Contact wells on a network of wires

(a) A network has the vertices A, B, C, D, wires of lengths AB = 1, BC = 2, AD = 1 and AC = 1, and one infinite lead at A and two infinite leads at C. A continuous ψ on it has the energy ∫ψ′² − Σgᵢψ(i)², with g = (1, 1/2, 1/2, −2) at the vertices. Enclose the lowest energy E₀.
(b) As in (a), with g = (3/2, 1/2, 1/2, −2).
(c) As in (a), with g = (2, 1/2, 1/2, −2).

Bounds are rounded outwards (lower ones down, upper ones up). Gaps and percentages come from the rounded numbers as printed.

(a) At fixed values v on the wells, the least ∫(ψ′² + κ²ψ²) is κv·Mv. A stretch of length L adds coth κL to M's diagonal at both ends and −1/sinh κL between them, and a half-line adds 1. So E₀ ≥ −κ² exactly when κM − diag g ≥ 0, and as no off-diagonal entry is positive it is enough that κ(Mv)ᵢ ≥ gᵢvᵢ for one positive v. Rational e^κ makes M rational.

κ = ln 2 gives (coth, 1/sinh) = (5/3, 4/3) for L = 1 and (17/15, 8/15) for L = 2. With v = (1, 1, 1, 1),
  2 ln 2 ≥ 1, as (Mv)₁ = 6 − 4/3 − 4/3 − 4/3 = 2
  (14/15) ln 2 ≥ 1/2, as (Mv)₂ = −4/3 + 14/5 − 8/15 = 14/15
  (44/15) ln 2 ≥ 1/2, as (Mv)₃ = −4/3 − 8/15 + 24/5 = 44/15
  (1/3) ln 2 ≥ −2, as (Mv)₄ = −4/3 + 5/3 = 1/3
so E₀ ≥ −ln²2 > −0.4805.

κ = ln(7/5) gives (coth, 1/sinh) = (37/12, 35/12) for L = 1 and (1513/888, 1225/888) for L = 2. With v = (27, 34, 24, 9),
  (244/3) ln(7/5) ≥ 27, as (Mv)₁ = 1107/4 − 595/6 − 70 − 105/4 = 244/3
  (3767/74) ln(7/5) ≥ 17, as (Mv)₂ = −315/4 + 24089/148 − 1225/37 = 3767/74
  (8267/222) ln(7/5) ≥ 12, as (Mv)₃ = −315/4 − 20825/444 + 6027/37 = 8267/222
  −51 ln(7/5) ≥ −18, as (Mv)₄ = −315/4 + 111/4 = −51
so E₀ ≥ −ln²(7/5) > −0.1133.

κ = ln(4/3) gives (coth, 1/sinh) = (25/7, 24/7) for L = 1 and (337/175, 288/175) for L = 2. Then v = (2, 2, 2, 1) has Mv = (44/7, 148/175, 848/175, −23/7), and κv·Mv = (88/7 + 296/175 + 1696/175 − 23/7) ln(4/3) < 4 + 2 + 2 − 2 = Σgv². So E₀ ≤ −ln²(4/3) < −0.0827.

So −0.1133 ≤ E₀ ≤ −0.0827, a gap of 28% of |E₀|. Numerically (uncertified) E₀ ≈ −0.10778. On the same scale the lower bounds −0.4805 and −0.1133 miss it by 346% and 5.1%, and the upper by 23%.

(b) κ = ln(5/2) gives (coth, 1/sinh) = (29/21, 20/21) for L = 1 and (641/609, 200/609) for L = 2. With v = (1, 1, 1, 1),
  (16/7) ln(5/2) ≥ 3/2, as (Mv)₁ = 36/7 − 20/21 − 20/21 − 20/21 = 16/7
  (234/203) ln(5/2) ≥ 1/2, as (Mv)₂ = −20/21 + 494/203 − 200/609 = 234/203
  (640/203) ln(5/2) ≥ 1/2, as (Mv)₃ = −20/21 − 200/609 + 900/203 = 640/203
  (3/7) ln(5/2) ≥ −2, as (Mv)₄ = −20/21 + 29/21 = 3/7
so E₀ ≥ −ln²(5/2) > −0.840.

κ = ln(8/5) gives (coth, 1/sinh) = (89/39, 80/39) for L = 1 and (4721/3471, 3200/3471) for L = 2. With v = (8, 9, 6, 3),
  (336/13) ln(8/5) ≥ 12, as (Mv)₁ = 816/13 − 240/13 − 160/13 − 80/13 = 336/13
  (37618/3471) ln(8/5) ≥ 9/2, as (Mv)₂ = −640/39 + 37926/1157 − 6400/1157 = 37618/3471
  (31744/3471) ln(8/5) ≥ 3, as (Mv)₃ = −640/39 − 9600/1157 + 39168/1157 = 31744/3471
  −(373/39) ln(8/5) ≥ −6, as (Mv)₄ = −640/39 + 89/13 = −373/39
so E₀ ≥ −ln²(8/5) > −0.221.

κ = ln(3/2) gives (coth, 1/sinh) = (13/5, 12/5) for L = 1 and (97/65, 72/65) for L = 2. Then v = (3, 3, 2, 1) has Mv = (12, 186/65, 108/65, −23/5), and κv·Mv = (36 + 558/65 + 216/65 − 23/5) ln(3/2) < 27/2 + 9/2 + 2 − 2 = Σgv². So E₀ ≤ −ln²(3/2) < −0.164.

So −0.221 ≤ E₀ ≤ −0.164, a gap of 32% of |E₀|. Numerically (uncertified) E₀ ≈ −0.1759. On the same scale the lower bounds −0.840 and −0.221 miss it by 378% and 26%, and the upper by 6.8%.

(c) κ = ln(5/2) gives (coth, 1/sinh) = (29/21, 20/21) for L = 1 and (641/609, 200/609) for L = 2. With v = (1, 1, 1, 1),
  (16/7) ln(5/2) ≥ 2, as (Mv)₁ = 36/7 − 20/21 − 20/21 − 20/21 = 16/7
  (234/203) ln(5/2) ≥ 1/2, as (Mv)₂ = −20/21 + 494/203 − 200/609 = 234/203
  (640/203) ln(5/2) ≥ 1/2, as (Mv)₃ = −20/21 − 200/609 + 900/203 = 640/203
  (3/7) ln(5/2) ≥ −2, as (Mv)₄ = −20/21 + 29/21 = 3/7
so E₀ ≥ −ln²(5/2) > −0.8396.

κ = ln(7/4) gives (coth, 1/sinh) = (65/33, 56/33) for L = 1 and (2657/2145, 1568/2145) for L = 2. With v = (12, 12, 7, 4),
  (1448/33) ln(7/4) ≥ 24, as (Mv)₁ = 912/11 − 224/11 − 392/33 − 224/33 = 1448/33
  (27928/2145) ln(7/4) ≥ 6, as (Mv)₂ = −224/11 + 27528/715 − 10976/2145 = 27928/2145
  (476/65) ln(7/4) ≥ 7/2, as (Mv)₃ = −224/11 − 6272/715 + 26068/715 = 476/65
  −(412/33) ln(7/4) ≥ −8, as (Mv)₄ = −224/11 + 260/33 = −412/33
so E₀ ≥ −ln²(7/4) > −0.3132.

κ = ln(5/3) gives (coth, 1/sinh) = (17/8, 15/8) for L = 1 and (353/272, 225/272) for L = 2. Then v = (3, 3, 2, 1) has Mv = (87/8, 813/272, 745/272, −7/2), and κv·Mv = (261/8 + 2439/272 + 745/136 − 7/2) ln(5/3) < 18 + 9/2 + 2 − 2 = Σgv². So E₀ ≤ −ln²(5/3) < −0.2609.

So −0.3132 ≤ E₀ ≤ −0.2609, a gap of 19% of |E₀|. Numerically (uncertified) E₀ ≈ −0.26887. On the same scale the lower bounds −0.8396 and −0.3132 miss it by 212% and 16%, and the upper by 3.0%.